Bounds on the magnetization curve of the spin-1 Heisenberg antiferromagnet on a bond-depleted face-centred cubic lattice, J = (1, 2/3, 1, 1/3)

Spins 1 sit on an infinite face-centred cubic lattice with 1/3 of its bonds removed. Its 3D cell has four sites (A1, A2, B1, B2), and B1(−1,−1,0) is B1 shifted by (−1,−1,0) cells. Each cell's 16 bonds form four symmetry classes:
class 1, J₁ = 1: A1–B1, A1–B1(−1,−1,0), A2–B2, A2–B2(−1,1,0) (making chains)
class 2, J₂ = 2/3: A1–B2, A1–B2(−1,1,0), A2–B1(0,0,−1), A2–B1(−1,−1,−1) (making chains)
class 3, J₃ = 1: A1–B1(−1,0,0), A1–B1(0,−1,0), A2–B2(−1,0,0), A2–B2(0,1,0) (making chains)
class 4, J₄ = 1/3: A1–A1(1,0,0), A1–A1(0,1,0), A2–A2(1,0,0), A2–A2(0,1,0) (making sheets)
H = Σ J Sᵢ·Sⱼ − h Σ Sᶻᵢ counts each bond once, with ħ = 1. Bound the ground-state energy per site e at every h ≥ 0, and the field h* at which all spins become polarized.

Decimal bounds and ranges are rounded outwards (lower ends down, upper ends up). Gaps and the trial energy's size come from the rounded bounds.

Let c₁, c₂, c₃, c₄ be the mean of ⟨S·S⟩ over each class, and m that of ⟨Sᶻ⟩, which by site letter is m = (1/2)m(A) + (1/2)m(B). Then e = c₁ + (2/3)c₂ + c₃ + (1/3)c₄ − hm. A piece with total spin T has Tᶻ ≤ T, so any rising line under its levels, plotted against T, is an operator inequality in Tᶻ. Averaged over the piece's symmetry copies, it holds for these means in any state. S₁, S₂, … are a piece's spins as listed, and a sum of spins shares its letter with its quantum number.

The bond A1–B1 has levels −2, −1, 1 at T = 0, 1, 2, so c₁ ≥ max[−2, m(A) + m(B) − 2, 2m(A) + 2m(B) − 3].
The bond A1–B2 likewise gives c₂ ≥ max[−2, m(A) + m(B) − 2, 2m(A) + 2m(B) − 3].
The bond A1–B1(−1,0,0) likewise gives c₃ ≥ max[−2, m(A) + m(B) − 2, 2m(A) + 2m(B) − 3].
The bond A1–A1(1,0,0) likewise gives c₄ ≥ max[−2, 2m(A) − 2, 4m(A) − 3].
(a) On the braced square {B1, B1(0,−1,0), A1, A1(1,0,0)}, K = S₁+S₂, L = S₃+S₄ and T = K+L give 2K·L + 3S₃·S₄ = T(T+1) + (1/2)L(L+1) − K(K+1) − 6. Its lowest level for each T is −9, −9, −6, 1, 11 at T = 0, 1, 2, 3, 4, and Tᶻ averages to 2m(A) + 2m(B). So
  4c₁ + 4c₃ + 3c₄ ≥ max[−9, 6m(A) + 6m(B) − 12, 14m(A) + 14m(B) − 20, 20m(A) + 20m(B) − 29].
(b) On the six-arm star {A1, B1, B2, B1(−1,0,0), B1(0,−1,0), B1(−1,−1,0), B2(−1,1,0)}, K = S₂+…+S₇ and T = S₁+K give S₁·K = (1/2)T(T+1) − (1/2)K(K+1) − 1. Its lowest level for each T is −2, −3, −4, −5, −6, −7, −1, 6 at T = 0, 1, 2, 3, 4, 5, 6, 7, and Tᶻ averages to m(A) + 6m(B). So
  2c₁ + 2c₂ + 2c₃ ≥ max[−7, 6m(A) + 36m(B) − 37, 7m(A) + 42m(B) − 43].
(c) On the square {A1, A2, B2, B2(−1,1,0)} (opposite corners first), K = S₁+S₂, L = S₃+S₄ and T = K+L give K·L = (1/2)T(T+1) − (1/2)L(L+1) − (1/2)K(K+1). Its lowest level for each T is −6, −5, −3, 0, 4 at T = 0, 1, 2, 3, 4, and Tᶻ averages to 2m(A) + 2m(B). So
  2c₁ + 2c₂ ≥ max[−6, 2m(A) + 2m(B) − 6, 4m(A) + 4m(B) − 7, 6m(A) + 6m(B) − 9, 8m(A) + 8m(B) − 12].

Minimizing e under these, with c₁ ≤ 1, c₂ ≤ 1, c₃ ≤ 1, c₄ ≤ 1, |m(A)| ≤ 1 and |m(B)| ≤ 1, gives a broken line:
h | optimal c₁, c₂, c₃, c₄ | optimal m(A), m(B) | e ≥
0 to 2/9 | 1/2, −2, −2, −1 | −1, 1 | −19/6
2/9 to 14/9 | −1/2, −3/2, −3/2, −1/3 | −2/5, 9/10 | −28/9 − (1/4)h
14/9 to 44/9 | −5/6, −4/3, −4/3, 2/9 | −1/5, 13/15 | −161/54 − (1/3)h
44/9 to 82/9 | −1/2, −1, −1, 0 | 3/4, 1/4 | −13/6 − (1/2)h
82/9 to 104/9 | 0, 0, 0, 1/3 | 5/6, 2/3 | 1/9 − (3/4)h
above 104/9 | 1, 1, 1, 1 | 1, 1 | 3 − h
As e is concave in h, and its slope is at least −1, only the corners need proof, each by a positive combination of the inequalities. For example:
  h = 0: e = (1/9)c₂ + (1/9)(4c₁ + 4c₃ + 3c₄) + (5/9)(c₁ + c₂ + c₃) ≥ −2/9 − 1 − 35/18 = −19/6
  h = 44/9: e = (1/9)(c₂ − m(A) − m(B)) + (5/9)(c₃ − m(A) − m(B)) + (1/9)(4c₁ + 4c₃ + 3c₄ − 6m(A) − 6m(B)) + (5/9)(c₁ + c₂ − 2m(A) − 2m(B)) ≥ −2/9 − 10/9 − 4/3 − 35/18 = −83/18
  h = 104/9: e = (5/9)(c₁ − 2m(A) − 2m(B)) + (2/3)(c₂ − 2m(A) − 2m(B)) + (5/9)(c₃ − 2m(A) − 2m(B)) + (1/9)(4c₁ + 4c₃ + 3c₄ − 20m(A) − 20m(B)) ≥ −5/3 − 2 − 5/3 − 29/9 = −77/9

Trial states give upper bounds. In the cone state the spins have azimuth 0° at A1, 0° at A2, 180° at B1, 180° at B2 in every cell, and one polar angle θ. So e ≤ −(7/3) sin²θ + 3 cos²θ − h cos θ, which is least at cos θ = (3/32)h, up to 1.
State 1 has A1 and A2 down and the rest up: c₁ = −1, c₂ = −1, c₃ = −1, c₄ = 1 and m = 0, so e ≤ −7/3.
State 2 has all spins up: c₁ = 1, c₂ = 1, c₃ = 1, c₄ = 1 and m = 1, so e ≤ 3 − h.

The pieces are added one at a time below. Gaps are relative to 2.333, the size of the trial energy at h = 0. The last column is what the inequalities allow once e is at most the trial energy, before that is rounded.
h | e ≥ from bonds | with (a) | with (b) | with (c) | e ≤ | gap | m over its saturated value
0 | −6.000 | −4.000 | −3.167 | −3.167 | −2.333 (state 1) | 36% | ≤ 0.47
2 | −6.000 | −4.167 | −3.686 | −3.649 | −2.520 (cone) | 48% | ≤ 0.60
4 | −6.000 | −4.667 | −4.519 | −4.315 | −3.083 (cone) | 53% | ≤ 0.72
6 | −6.334 | −5.445 | −5.445 | −5.167 | −4.020 (cone) | 49% | 0.14 to 0.82
8 | −7.334 | −6.445 | −6.445 | −6.167 | −5.333 (cone) | 36% | 0.28 to 0.91
10 | −8.334 | −7.445 | −7.445 | −7.389 | −7.020 (cone) | 16% | 0.47 to 0.99

Above h = 104/9 the lower bound equals the polarized state's energy, so h* ≤ 104/9. The cone is lower than that state up to h = 32/3. So 10.666 ≤ h* ≤ 11.556.